A Delsarte–Yudin test of the axes through the vectors with 3 nonzero entries ±1 in 9 dimensions as a ground state of 1/r on ℝP⁸

N = 336 undirected axes in ℝ⁹ act as classical particles. Two at an angle θ have the distance r = sin θ. The energy E sums 1/r over all 56280 pairs, and E₀ is its minimum. The candidate is the axes through the vectors in ℝ⁹ with 3 entries ±1 and any others 0, normalized.

Bounds are rounded outwards (lower ones down, upper ones up). Unlike other decimals, differences from a bound (also as percentages) use its printed value, and shares of the slack are rounded so that they add up.

A vector that shares j nonzero positions with a given one, i of them with the opposite sign, can be chosen in C(3, j) C(j, i) C(6, 3 − j) 2^(3 − j) ways, and the inner product is (j − 2i)/3. Opposite points share an axis, so the counts at ± each inner product are added and halved.

With t = cos²θ, a pair has f(t) = 1/(1 − t)^(1/2). The zonal polynomials of ℝP⁸ are P₁ = (9t − 1)/8, P₂ = (143t² − 66t + 3)/80, P₃ = (221t³ − 195t² + 39t − 1)/64, P₄ = (969t⁴ − 1292t³ + 510t² − 60t + 1)/128, … Decimals are calculated from unrounded values, and then rounded.
t | partners n | f | P₁ | P₂ | P₃ | P₄
0 | 116 | 1 | −1/8 | 3/80 | −1/64 | 1/128
1/9 | 183 | 1.06066 | 0 | −13/405 | 14/729 | −17/2187
4/9 | 36 | 1.341641 | 3/8 | 31/1296 | −2029/46656 | −1189/279936
So E/N = ½ Σ n f = 179.1999. The candidate's structure factors S_k = 1 + Σ n P_k are S₁ = 0, S₂ = 91/270, S₃ = 2209/1944, S₄ = 3859/11664, so it's a 1-design. Any configuration's S_k are sums of squares, and for h = Σ c_k P_k,
2E/N = 336c₀ − h(1) + Σ n (f − h) + Σ_(k≥1) c_k S_k.
A bound needs h ≤ f and c₁, c₂, … ≥ 0.

Interpolating f at its own 0, 1/9, 1/9, 4/9, 4/9 gives Newton coefficients 1, 0.5459415, 0.4561182, 0.6363974, 0.9619468, and h = 1.073266 + 0.7228091 P₁ + 0.5833118 P₂ + 0.3700113 P₃ + 0.1270683 P₄. It proves E₀/N ≥ 178.870, and misses the candidate by (c₂S₂ + c₃S₃ + c₄S₄)/2 ≈ 0.330.

In an ideal 3-design, the 335 partners would have Σt = 109/3, Σt² = 101/11, Σt³ = 417/143. Gauss quadrature puts them at the roots of 13871t² − 5082t + 171, that is at 0.0375, 0.3289, with weights 253.41, 81.59. Let h touch f nearby. The divided differences of f at 1/15, 1/15, 1/3, 1/3 are
order 0: 1.035098, 1.035098, 1.224745, 1.224745
order 1: 0.554517, 0.7111745, 0.9185587
order 2: 0.5874657, 0.7776906
order 3: 0.7133432
Newton's products expand as
t − 1/15 = 2/45 + (8/9) P₁
(t − 1/15)² = 148/7425 + (512/1755) P₁ + (80/143) P₂
(t − 1/15)²(t − 1/3) = 424/289575 + (1504/26325) P₁ + (1696/7293) P₂ + (64/221) P₃
So h = 1.072498 + 0.7050447 P₁ + 0.4945414 P₂ + 0.206579 P₃. The slack f − h = (t − 1/15)²(t − 1/3)² f⁽⁴⁾(ξ)/24 is nonnegative, like every derivative of f. Hence E₀/N ≥ (336c₀ − h(1))/2 ≈ (336 × 1.072498 − 2.478663)/2, and
178.940 ≤ E₀/N ≤ 179.200.

These bounds differ by 0.260, which is 39% of the 0.659 saved over random positions. Of the slack, 7.0% comes from t = 0, 2.5% from t = 1/9, 13.2% from t = 4/9, 32.1% from S₂ and 45.2% from S₃.

Lower degrees give 177.3 (degree 1, contacts at 0.108) and 178.77 (degree 2, contacts at 0, 0.253).